A triangle in the magnetic field B = 4

The vertices are (0, 0), (6, 3) and (4, 4). Bound the lowest eigenvalue λ₁ of the continuum (−i∇ − A)², with curl A = B and hard walls.

Bounds, including that on |A|, are rounded outwards (lower ones down, upper ones up). Percentages come from the printed bounds.

The flux is 4×6/2π = 3.82 quanta. Take A = B(0.3x − 0.7y + 0.8, 0.3x − 0.3y − 0.3).

corner | A/B | squared
(0, 0) | (0.8, −0.3) | 0.73
(6, 3) | (0.5, 0.6) | 0.61
(4, 4) | (−0.8, −0.3) | 0.73

So |A| ≤ 0.855B, and by the triangle inequality no √λₙ moves faster than 0.855 per unit of B. If the bound so carried for level n exceeds Ritz value n − 1, Lehmann–Goerisch restores tight lower bounds below n. Each step thus spends at least one level. At B = 0, where Lehmann–Goerisch starts the chain from Liu's bound on a higher level, 5.6073 ≤ λ₁ ≤ 5.6074. Each row carries one bound to the next field, checks it against the Ritz value below it, and encloses λ₁ there.

at the old B | new B | carried bound | Ritz | λ₁
λ₂₄ ≥ 67.97 | 0.02 | (√67.97 − 0.0171)² ≥ 67.68 | λ₂₃ ≤ 65.34 | 5.607 to 5.608
λ₂₃ ≥ 64.56 | 0.04 | (√64.56 − 0.0171)² ≥ 64.28 | λ₂₂ ≤ 63.07 | 5.607 to 5.608
λ₂₂ ≥ 62.23 | 0.06 | (√62.23 − 0.0171)² ≥ 61.96 | λ₂₁ ≤ 60.33 | 5.607 to 5.608
λ₂₁ ≥ 59.77 | 0.1 | (√59.77 − 0.0342)² ≥ 59.24 | λ₂₀ ≤ 58.17 | 5.607 to 5.608
λ₂₀ ≥ 57.61 | 0.12 | (√57.61 − 0.0171)² ≥ 57.35 | λ₁₉ ≤ 56.46 | 5.608 to 5.609
λ₁₉ ≥ 56.00 | 0.22 | (√56.00 − 0.0855)² ≥ 54.72 | λ₁₈ ≤ 53.71 | 5.610 to 5.611
λ₁₈ ≥ 53.25 | 0.46 | (√53.25 − 0.2052)² ≥ 50.29 | λ₁₇ ≤ 49.79 | 5.619 to 5.620
λ₁₇ ≥ 49.38 | 0.48 | (√49.38 − 0.0171)² ≥ 49.13 | λ₁₆ ≤ 48.66 | 5.620 to 5.621
λ₁₆ ≥ 48.13 | 0.62 | (√48.13 − 0.1197)² ≥ 46.48 | λ₁₅ ≤ 46.04 | 5.629 to 5.630
λ₁₅ ≥ 45.75 | 0.94 | (√45.75 − 0.2736)² ≥ 42.12 | λ₁₄ ≤ 41.92 | 5.657 to 5.658
λ₁₃ ≥ 40.96 | 1.24 | (√40.96 − 0.2565)² ≥ 37.74 | λ₁₂ ≤ 37.51 | 5.693 to 5.694
λ₁₂ ≥ 37.31 | 1.46 | (√37.31 − 0.1881)² ≥ 35.04 | λ₁₁ ≤ 34.88 | 5.727 to 5.728
λ₁₁ ≥ 34.69 | 1.54 | (√34.69 − 0.0684)² ≥ 33.88 | λ₁₀ ≤ 33.58 | 5.740 to 5.741
λ₁₀ ≥ 33.50 | 1.92 | (√33.50 − 0.3249)² ≥ 29.84 | λ₉ ≤ 29.70 | 5.813 to 5.814
λ₉ ≥ 29.60 | 2.16 | (√29.60 − 0.2052)² ≥ 27.40 | λ₈ ≤ 27.27 | 5.868 to 5.869
λ₈ ≥ 27.20 | 2.46 | (√27.20 − 0.2565)² ≥ 24.59 | λ₇ ≤ 24.34 | 5.944 to 5.945
λ₇ ≥ 24.31 | 2.82 | (√24.31 − 0.3078)² ≥ 21.36 | λ₆ ≤ 21.25 | 6.049 to 6.050
λ₆ ≥ 21.22 | 3.06 | (√21.22 − 0.2052)² ≥ 19.37 | λ₅ ≤ 19.17 | 6.127 to 6.128
λ₅ ≥ 19.15 | 3.48 | (√19.15 − 0.3591)² ≥ 16.13 | λ₄ ≤ 15.98 | 6.276 to 6.277
λ₄ ≥ 15.96 | 4 | (√15.96 − 0.4446)² ≥ 12.60 | λ₃ ≤ 12.45 | 6.48656 to 6.48659

After 20 steps with 726 quintic functions (6.0 s), 6.48656 ≤ λ₁ ≤ 6.48659, a width of 0.0034% of the magnetic shift, which is about 6.48659 − 5.6073 = 0.87929. Also 9.284 ≤ λ₂ ≤ 9.285 and 12.44 ≤ λ₃ ≤ 12.45. The Landau bound λ₁ ≥ B reaches 62% of λ₁, and the diamagnetic bound, which is the field-free 5.6073, reaches 86%. Uncertified, the field-free state has the position covariance C ≈ [0.216, 0.085; 0.085, 0.130], so its shift B² det C/tr C ≈ 0.964 in the best linear gauge is 1.10 times the true one.